The transverse-field Ising model on a 7-site fragment of the kagome lattice, at Γ = 2

With Pauli matrices on 7 sites, H = C − Γ Σ Xᵢ and C = Σ J ZᵢZⱼ over 8 bonds:
J = 2 on 3–5, 3–6, 4–5, 6–7
J = 1 on 1–3, 2–3
J = −1 on 1–2, 5–6
Bound the lowest energy E₀.

Bounds are rounded outwards (lower ones down, upper ones up), and the values g(b) are rounded down before they are summed. Errors come from the printed bounds.

C is least, −12, in 2 configurations, such as {1,2,5,6} down. So −12 − 7×2 = −26 ≤ E₀ ≤ −14, the energy with every X = 1. Give each site half of its bonds' energy, of size at most ½Σ|J|. Xᵢ anticommutes with that, so E₀ ≥ −4×√(2² + 1²) − 2×√(2² + 2.5²) − √(2² + 3²) ≥ −18.953.

No off-diagonal element is positive, so E₀ ≥ min Hψ/ψ over configurations, for any ψ > 0 (Barta). Take ψ = r^(C/2) with r = 0.791. If flipping site i raises C by 2bᵢ, then Hψ/ψ = Σ g(bᵢ) with g(b) = −b/2 − 2×0.791ᵇ, which is at least −3.49 at b = 6, −3.12 at 5, −2.783 at 4, −2.49 at 3, −2.252 at 2, −2.082 at 1, −2 at 0, −2.029 at −1, −2.197 at −2, −2.542 at −3, −3.109 at −4, −3.959 at −5, −5.166 at −6. The worst configuration at each value of C:
C | configurations | down spins of the worst | Hψ/ψ
−12 | 2 | {1,2,5,6} | g(6) + 2g(5) + 4g(2) ≥ −18.738
−8 | 10 | {1,5,6} | 2g(5) + g(4) + 2g(2) + g(0) + g(−2) ≥ −17.724
−6 | 4 | {1,2,4,6} | g(3) + 5g(2) + g(−1) ≥ −15.779
−4 | 16 | {1,3,4} | g(5) + g(4) + g(2) + g(1) + g(0) + 2g(−2) ≥ −16.631
−2 | 20 | {1,2,5} | g(3) + 4g(2) + g(−2) + g(−5) ≥ −17.654
0 | 16 | {1,2,3,5,6} | 2g(2) + 2g(1) + 2g(0) + g(−6) ≥ −17.834
2 | 28 | {1,2,4,5} | 3g(2) + g(−1) + 2g(−2) + g(−5) ≥ −17.138
4 | 14 | {4} | g(2) + g(1) + 2g(0) + g(−2) + g(−3) + g(−6) ≥ −18.239
6 | 12 | {4,5} | 2g(0) + g(−1) + 3g(−2) + g(−5) ≥ −16.579
8 | 6 | {} | 2g(0) + 2g(−2) + 2g(−3) + g(−6) ≥ −18.644
So Barta's bound is E₀ ≥ −18.738.

The eigenvector certifies −17.17946 ≤ E₀ ≤ −17.17945. It has mean X ≈ 0.73, and weight ≈ 0.31 on the 2 minima of C. Optimized Barta and Rayleigh bounds, with sizes counted after symmetry, and errors from that upper end relative to the 3.17945 that it gains below −14:
  log ψ ∝ C (1 parameter): −18.718 (48%) and −16.973 (6.5%)
  a weight per bond (5 parameters): −18.211 (32%) and −16.999 (5.7%)
  + ZᵢZⱼ at distance 2 (8 parameters): −17.651 (15%) and −17.155 (0.77%)
  + all ZᵢZⱼ (10 parameters): −17.505 (10%) and −17.164 (0.49%)
  + any function of each bᵢ (14 parameters): −17.328 (4.7%) and −17.1757 (0.12%)
Minimizing ⟨H⟩ subject only to ⟨O†O⟩ ≥ 0 needs no enumeration. It gives −17.504 (10%; 34 moments) with O spanned by 1 and single Paulis, −17.504 (10%; 58 moments) with bond ZZ too and −17.197 (0.55%; 222 moments) with all bond strings.

The two simple lower bounds at other fields, each retuned:
Γ | anticommutation ≥ | r | Barta ≥ | E₀ ≤
0.25 | −12.16 | 0.53 | −12.31 | −12.08
1 | −14.21 | 0.685 | −14.29 | −13.28
3 | −24.71 | 0.8472 | −24.35 | −22.94
10 | −71.26 | 0.9504 | −71.01 | −70.52